A Delsarte–Yudin test of the axes through an eigenspace embedding of the Johnson graph J(10, 4) as a ground state of 1/(r² + 1)² on ℝP⁸⁹

N = 210 undirected axes in ℝ⁹⁰ act as classical particles. Two at an angle θ have the distance r = sin θ. The energy E sums 1/(r² + 1)² over all 21945 pairs, and E₀ is its minimum. The candidate is the axes through the vertices of the Johnson graph J(10, 4), which is distance-regular with intersection array {24, 15, 8, 3; 1, 4, 9, 16}, projected on the eigenspace −4 of its adjacency matrix and normalized.

Bounds are rounded outwards (lower ones down, upper ones up). Unlike other decimals, differences from a bound (also as percentages) use its printed value.

A vertex has 24, 90, 80, 15 others at graph distances 1, 2, 3, 4. The eigenvalue equation for the inner products t_i at distance i reads 24t₁ = −4, 1 + 8t₁ + 15t₂ = −4t₁, 4t₁ + 12t₂ + 8t₃ = −4t₂, 9t₂ + 12t₃ + 3t₄ = −4t₃, so they are −1/6, 1/15, −1/20, 1/15. Their squares sum to 7/3 over all vertices, which confirms the dimension 210/(7/3) = 90. For axes these inner products are squared.

With t = cos²θ, a pair has f(t) = 1/(2 − t)². The zonal polynomials of ℝP⁸⁹ are P₁ = (90t − 1)/89, P₂ = (8648t² − 552t + 3)/8099, P₃ = (294784t³ − 45120t² + 1410t − 5)/251069, P₄ = (913920t⁴ − 250880t³ + 18816t² − 384t + 1)/681473, P₅ = (104948480t⁵ − 44553600t⁴ + 5997600t³ − 294000t² + 4410t − 9)/66102881, … Decimals are calculated from unrounded values, and then rounded.
t | partners n | f | P₁ | P₂ | P₃ | P₄ | P₅
1/400 | 80 | 160000/638401 | −31/3560 | 4783/23140000 | −6.9797×10⁻⁶ | 2.2556×10⁻⁷ | 4.2280×10⁻⁹
1/225 | 105 | 50625/201601 | −3/445 | 5189/58573125 | 1.5983×10⁻⁶ | −5.2337×10⁻⁷ | 8.0207×10⁻⁸
1/36 | 24 | 1296/5041 | 3/178 | −131/187434 | 1181/52294086 | 41/1490381451 | −1.4512×10⁻⁷
So E/N = ½ Σ n f = 26.293677. The candidate's structure factors S_k = 1 + Σ n P_k are S₁ = 0, S₂ = 1.0091, S₃ = 1.0002, S₄ = 0.99996, S₅ = 1.0000, so it's a 1-design. Any configuration's S_k are sums of squares, and for h = Σ c_k P_k,
2E/N = 210c₀ − h(1) + Σ n (f − h) + Σ_(k≥1) c_k S_k.
A bound needs h ≤ f and c₁, c₂, … ≥ 0.

Interpolating f at its own 1/400, 1/400, 1/225, 1/225, 1/36, 1/36 gives Newton coefficients 160000/638401, 0.25093985, 0.18868532, 0.12609083, 0.080113699, 0.048825136, and h = 0.25284824 + 0.25971299 P₁ + 0.19522608 P₂ + 0.12718821 P₃ + 0.073676342 P₄ + 0.030753015 P₅. It proves E₀/N ≥ 26.0793, and misses the candidate by (c₂S₂ + c₃S₃ + c₄S₄ + c₅S₅)/2 ≈ 0.214.

With S₁ = 0 the 209 partners have the mean t = 4/627, so Jensen's inequality suggests a tangent nearby. At t = 1/157, f = 24649/97969 and f′ = 0.25240383, so the tangent is h = 0.25279682 + 0.24959934 P₁. The slack f − h = (24649/30664297)(t − 1/157)²(941 − 314t)/(2 − t)² is nonnegative on [0, 1). Hence E₀/N ≥ (210c₀ − h(1))/2 ≈ (210 × 0.25279682 − 0.50239616)/2, and
26.29246 ≤ E₀/N ≤ 26.29368.

These bounds differ by 0.00122, which is 0.95% of the 0.129 saved over random positions. Of the slack, 9.4% comes from t = 1/400, 3.0% from t = 1/225 and 87.6% from t = 1/36.